Second-order perturbation theory made rigorous: a lower bound on the ²D energy of Xe⁴⁹⁺

In Xe⁴⁹⁺, N = 5 electrons move around a fixed nucleus of charge Z = 54. In atomic units their nonrelativistic Hamiltonian is H = Σ h_i + Σ 1/r_ij, with h = −½∇² − Z/r and the second sum over the 10 pairs. We bound E, the lowest energy with total spin S = 1/2, orbital angular momentum L = 2 and even parity, in the continuum and not just in a basis set. H conserves those and the z components of S and L, so we fix them all. States and levels of H always mean those of this sector. Working is shown rounded, but the final bounds have been verified in interval arithmetic from the exact integrals. Bounds on E are rounded outwards, and the windows between them come from the printed numbers. Some other working uses unrounded values, so its last digits may not match, and a number printed as zero may only be small.

Shells and pairs
The levels of h are −Z²/2n², which is −1458 for the K shell (1s) and −364.5 for the L shell (2s and 2p). Call everything orthogonal to them external, or X. There h ≥ −Z²/18 = −162.0. The lowest occupation of the shells is K²L³, with a one-electron energy of −(11/8)Z² = −4009.5. Its only ²D term comes from the configuration 1s² 2s 2p². Call it Φ. Here are the hydrogenic pair states ψ, with the mean number of pairs that Φ has in each. The last column is the squared norm of the part of ψ/r₁₂ in which both electrons are external.
pair | number | ⟨r₁₂⟩ | ⟨1/r₁₂⟩ | both external
1s² ¹S | 1 | 0.04051 | 33.75 | 559
1s2s ¹S | 1/2 | 0.1143 | 12.52 | 106
1s2s ³S | 3/2 | 0.1160 | 10.15 | 2.88
1s2p ¹P° | 1 | 0.09460 | 14.03 | 55.1
1s2p ³P° | 3 | 0.09966 | 12.19 | 12.8
2s² ¹S | 0 | 0.1568 | 8.121 | –
2s2p ¹P° | 1/2 | 0.1246 | 10.34 | 37.4
2s2p ³P° | 3/2 | 0.1649 | 7.172 | 4.64
2p² ¹S | 0 | 0.1265 | 11.71 | –
2p² ³P | 0 | 0.1337 | 8.859 | –
2p² ¹D | 1 | 0.1308 | 9.998 | 37.4
The pairs 2s² ¹S and 2p² ¹S have the same symmetry. The element between them is 0.03496 for r₁₂.

The upper bound
Summed over the pairs, the repulsion is 33.75 + (1/2)·12.52 + (3/2)·10.15 + 14.03 + 3·12.19 + (1/2)·10.34 + (3/2)·7.172 + 9.998 = 131.8, so the hydrogenic state has the energy −3877.7. With Z − q in place of Z in its orbitals, it has −(11/8)(Z² − q²) + 2.440(Z − q). That is least at q = 0.887, and gives E ≤ −3878.8. Hydrogenic orbitals with the separate charges 53.6 for 1s, 52.6 for 2s and 51.7 for 2p, made orthogonal in order of n, give E ≤ −3879.6.

Floors under the other states
Bazley's inequality says that 1/r₁₂ ≥ Π(Π r₁₂ Π)⁻¹Π for any projector Π on pair states. For each pair we may choose Π according to where the other electrons are, since that commutes with everything that acts on the pair. Take Π to project on the KK, KL or LL pair states, whichever makes the number of K electrons 2. The resulting Hamiltonian conserves the occupation of the shells. With two K electrons, each pair within the K and L shells keeps a repulsion of 1/⟨r₁₂⟩. The exception is 2s² ¹S with 2p² ¹S, whose 2 × 2 matrix has to be inverted. That gives them 6.798 and 8.423, with −1.878 between them. All other pairs keep nothing.

In K²L²X, the K and L electrons must have spin 0 or 1. Of such terms, 1s² 2s² with 1s² 2p² ¹S keeps the least repulsion, 24.69 + 8.751 + 3·8.624 + 6.798 = 66.1 in 1s² 2s², likewise 73.8 in 1s² 2p², and −1.9 between them. The lower eigenvalue of that matrix is 65.7. In the same way, each other occupation that occurs in the sector has a floor under its energy.
occupation | one-electron energy ≥ | lowest term | repulsion kept | floor
K²L²X | −3807.0 | 1s² 2s² with 1s² 2p² ¹S | 65.7 | −3741.3
K²LX² | −3604.5 | 1s² 2s ²S | 42.0 | −3562.5
KL⁴ | −2916.0 | – | 0 | −2916.0
KL³X | −2713.5 | – | 0 | −2713.5
KL²X² | −2511.0 | – | 0 | −2511.0
L⁵ | −1822.5 | – | 0 | −1822.5
L⁴X | −1620.0 | – | 0 | −1620.0
L³X² | −1417.5 | – | 0 | −1417.5
Of the remaining occupations that symmetry doesn't rule out, K²X³ has the lowest floor, −3377.3.
Φ itself keeps a repulsion of 103.4, for an energy of −3906.1. So far, then, E ≥ −3906.1.

Treating Φ exactly
We needn't give up any repulsion in Φ. Let μ = ⟨Φ|H|Φ⟩ = −3877.7, and let R = (H − μ)Φ be the residual. Divide the states orthogonal to Φ into parts, such that H is at least the operator that equals μ + g_c on part c, and let w_c be the squared norm of R in that part. For a state aΦ + Σ χ_c, completing the square in each χ_c gives
⟨H − μ + x⟩ ≥ x|a|² + Σ [2 Re(a⟨χ_c|R⟩) + (x + g_c)|χ_c|²] ≥ [x − Σ w_c/(x + g_c)]|a|².
So E ≥ μ − x whenever every x + g_c is positive and x ≥ Σ w_c/(x + g_c). This is the Feshbach–Schur, or Löwdin, bound. Each gap g_c is a floor less μ.

Since Φ is an eigenstate of Σ h_i, R is just the part of (Σ 1/r_ij)Φ that is orthogonal to Φ. Its weight in KL²X² is (1/2)·106 + (3/2)·2.88 + 55.1 + 3·12.8 = 151. Its weight in K²L²X can be estimated from the spherical mean Y(r) of the potential that an outer electron feels from the others. The external part of Y times its orbital has a squared norm of ⟨Y²⟩ less the part within K and L, which is 2005 − 1726 = 279 for 2s and 2263 − 2006 = 257 for 2p. That adds up to 793 over the outer electrons, and with exchange and the other moves it is 647. Its whole squared norm is the variance σ² = 1723, and the lowest gap is g = 136.4. Temple's inequality would give x = σ²/g = 12.6. Our inequality with a single part needs x(x + 136.4) = 1723, or x = 11.6. But not all of R lies at the lowest floor. With one part for each occupation, x = 5.4:
part | weight w | gap g | w/(x + g)
K²L²X | 647 | 136.4 | 4.6
K²LX² | 63.1 | 315.2 | 0.2
KL⁴ | 48.2 | 961.7 | 0.0
KL³X | 232 | 1164 | 0.2
KL²X² | 151 | 1367 | 0.1
L⁵ | 0.850 | 2055 | 0.0
L⁴X | 21.9 | 2258 | 0.0
L³X² | 559 | 2460 | 0.2

Step 1
We can divide a part further by the hydrogenic shell n of its external electrons, counting the continuum as n = ∞. Beyond shell n, each has h ≥ −Z²/2(n + 1)². At each step we try separating the next shell wherever we can, as far as n = 4 for one external electron and n = 3 for two.

Fixing the angular momentum l of a lone external electron fixes the parity of the others and limits their L, which can rule out their lowest term. In each part of K²L²X that isn't yet divided by l, we try separating the l with the most weight among those that would raise the floor.

The Hamiltonian H′ behind the floors discards D = H − H′ ≥ 0, whose mean in Φ is Δ = 131.8 − 103.4 = 28.3. With P = |Φ⟩⟨Φ|, our bound amounts to dropping (1 − P)D(1 − P). If we drop (1 − τP)D(1 − τP) instead, R is multiplied by τ, and Φ loses (1 − τ)²Δ. Writing s = Σ w_c/(x + g_c), the condition becomes x ≥ (1 − τ)²Δ + τ²s, which at the best τ is x ≥ sΔ/(s + Δ).

Of the seven divisions that we try, we list the best two.
try | x falls by
separate n = 3 in K²L²X | 1.0
separate l = 1 in K²L²X | 0.1
use the discarded repulsion | 0.8
So we separate n = 3 in K²L²X. Then x = 4.3, with:
part | weight w | gap g | w/(x + g)
K²L²X with n = 3 for X | 201 | 136.4 | 1.4
K²L²X with n ≥ 4 for X | 447 | 207.3 | 2.1

Step 2
The floors don't need any repulsion in Φ. So where Π would put a pair's electron back in the L shell to make K²L³, we can instead project on pairs with that electron in shell n = 3. The largest eigenvalue of r₁₂ is under 13.62/Z with a K partner and 16.81/Z with an L partner, so that shell's floor in K²L²X rises by 54(2/13.62 + 2/16.81) = 14.4. But Φ then keeps only its KK repulsion, so Δ grows to 107.1.

Of the eight divisions that we try, we list the best one.
try | x falls by
separate n = 4 in K²L²X | 0.2
let the n = 3 electron of K²L²X feel the repulsion | 0.1
use the discarded repulsion | 0.6
So we use the discarded repulsion. Then x = 3.8, with s = 4.3.

Step 3
Of the eight divisions that we try, we list the best three.
try | x falls by
separate l = 1 in K²L²X with n = 3 for X | 0.0
separate n = 4 in K²L²X | 0.2
separate n = 3 in K²LX² | 0.0
let the n = 3 electron of K²L²X feel the repulsion | −0.3
We keep a try only if it lowers x by at least 0.2, before rounding. Here none does, so we stop.

The proof
Take x = 3.8. The lowest gap of any state is 136.4, so every x + g_c is positive, and Σ w_c/(x + g_c) = 200.52/140.22 + 446.65/211.09 + 63.115/319.04 + 48.238/965.54 + 231.87/1168.0 + 150.74/1370.5 + 0.84973/2059.0 + 21.935/2261.5 + 558.66/2464.0 = 4.34. With Δ = 28.33, that makes sΔ/(s + Δ) = 3.76 ≤ x. So E ≥ μ − 3.8, with μ ≥ −3877.8.

Result
−3881.6 ≤ E ≤ −3879.6. The window of 2.0 is 1.5% of the hydrogenic state's repulsion, where Bazley's inequality alone left 26.5. For comparison, we try the hydrogenic states of six other terms, each at its best q. Only 1s² 2s² 2p with 1s² 2p³ ²P° comes out below our window. It has a repulsion of 2.328Z, so with q = 0.846 its energy is at most −3884.7. That proves that the lowest ²D state lies at least 3.1 above the lowest ²P° state.